The ground-state spin of Mn₈ as an 8-site fragment of the face-centred cubic lattice

Sites 1, 2, 4, 5, 7, 8 are Mn⁴⁺ (s = 3/2); sites 3, 6 are Mn³⁺ (s = 2). H = Σ J Sᵢ·Sⱼ over 13 bonds (model values, cm⁻¹):
J = 20 on 1–3, 2–3, 2–6, 3–4, 3–5, 3–7, 4–6, 5–6, 6–7, 6–8
J = 10 on 2–5, 4–7
J = 6 on 3–6
Without diagonalizing, which total spin from 0 to 13 has the least energy E(S)? M is the total Sᶻ.

Bounds are rounded outwards (lower ones down, upper ones up). Differences and the percentage come from the printed bounds.

Lieb–Mattis fails on the loop 2–3–5–2, with its 3 antiferromagnetic bonds. A best collinear state turns 3, 6 down and frustrates 2–5, 3–6, 4–7, for an energy −669 + 2×69 = −531 and |M| = 5.

S(A) sums the spins on the sites A, and a ⊗ b → c gives the sizes of two spins and of their sum. In a coupled state Sᵢ acts as gᵢS(A) (projection theorem), with g = 1 at first. Joining A to B adds the energy K times the product S(A)·S(B), where K = Σ J gᵢgⱼ over the bonds between them:
  Align S(1,2,4,5,7) to 15/2: g = 1/5, inner bonds 2×10×2.25 = 45.
  S(1,2,4,5,7) with S₃, 15/2 ⊗ 2 → 11/2: product (35.75 − 63.75 − 6)/2 = −17, K = 5×20×(1/5) = 20, energy −340; g scales by (63.75 − 17)/35.75 = 17/13 and −4/13.
  S(1…5,7) with S₈, 11/2 ⊗ 3/2 → 7: product (56 − 35.75 − 3.75)/2 = 8.25, K = 0, energy 0; g scales by (35.75 + 8.25)/56 = 11/14 and 3/14.
  S(1…5,7,8) with S₆, 7 ⊗ 2 → 5: product (30 − 56 − 6)/2 = −16, K = 4×20×(187/910) + 6×(−22/91) + 20×(3/14) = 1754/91, energy −28064/91.
So min E ≤ 45 − 340 − 28064/91 = −54909/91, with S = 5. A matrix-product state certifies E(5) ≤ −608.82. Any sector with a lower bound above that is out.

Split H − 100M into solvable pieces and their symmetry images, whose minima add up to a lower bound. M′ is a piece's own M:
  S₂·S₅ − 3M′ is least at 3/2 ⊗ 3/2 → 2: −0.75 − 3×2 = −6.75; likewise S₄·S₇
  5 S₃·S(1,2,4) − 17.5M′ is least at 2 ⊗ 9/2 → 5/2: 5×(−11) − 17.5×(5/2) = −98.75 [8 images]
  1.5 S(2,3,5)² − 6M′ is least at spin 1: 1.5×2 − 6×1 = −3; likewise S(2,5,6)², S(3,4,7)² and S(4,6,7)²
  1.5 S(2,3,5,6)² − 3M′ is least at spin 0: 1.5×0 − 3×0 = 0; likewise S(3,4,6,7)²
  4 S(3,6)·S(2,4,5,7) − 12M′ is least at 4 ⊗ 6 → 2: 4×(−28) − 12×2 = −136
Bonds in several pieces get their full J: 4×5 = 20 on 1–3; 2×5 + 4 + 2×3 = 20 on 2–3; 3×3 + 1 = 10 on 2–5; 2×3 = 6 on 3–6 (and bonds equivalent by symmetry). The pieces' fields total 4×17.5 = 70 on 1, 8; 4×17.5 + 12 + 2×6 + 2×3 = 100 on 2…7. The field missing on single spins costs at most 2×30×(3/2) = 90. Subtract the squares' s(s+1) terms, 139.5. The sum is −2×6.75 − 8×98.75 − 4×3 − 136 − 90 − 139.5 = −1181, so at M = S, E(S) ≥ −1181 + 100S. That reaches −608.82 at S ≈ 5.72, and excludes S ≥ 6.

A moment bound minimizes ⟨H⟩ requiring only ⟨O†O⟩ ≥ 0 for spin polynomials O of a given degree (at degree 3, scalars and vectors on connected sites), and that S² acts as S(S+1) in the moments used. Optimality adds two facts about a sector's lowest state: ⟨[H, Sᵢ·Sⱼ×Sₖ]⟩ = 0, and ⟨[O, [H, O]]⟩ ≥ 0 for O = Σ c Sᵢ·Sⱼ. Certified bounds on E(S) (costs are for S = 5), with a dash where one wasn't run:
S | multiplets | degree 1 (8 moments, <0.1 s) ≥ | degree 2 (73, 0.1 s) ≥ | + optimality (73, 0.2 s) ≥ | + degree 3 (263, 0.5 s) ≥ | trial ≤
0 | 460 | −519.33 | – | – | – | –
1 | 1280 | −596.90 | −467.77 | – | – | –
2 | 1835 | −649.48 | −510.27 | – | – | –
3 | 2045 | −698.03 | −545.16 | – | – | –
4 | 1930 | −743.69 | −577.89 | −577.81 | −576.82 | −576.78
5 | 1590 | −786.96 | −608.95 | −608.93 | −608.84 | −608.82
6 | 1156 | −828.14 | −511.67 | −511.56 | −510.55 | −510.51
The spins not listed are already excluded.

Degree 1 removes S = 0 and 1; degree 2 removes S = 2, 3 and 4. E(5) is enclosed to 0.02 cm⁻¹ (0.0033% of 608.82). So the ground state has S = 5, as the collinear state suggests. The lowest level of another spin lies between −576.82 + 608.82 = 32 and −576.78 + 608.84 = 32.06 cm⁻¹ higher.

Uncertified mean ⟨Sᶻᵢ⟩ at M = S = 5 in the last relaxation (trial state in brackets): 1.42 (1.42) on {1,8}, 1.36 (1.36) on {2,4,5,7}, −1.63 (−1.63) on {3,6}. Over all sites they add up to M, apart from rounding.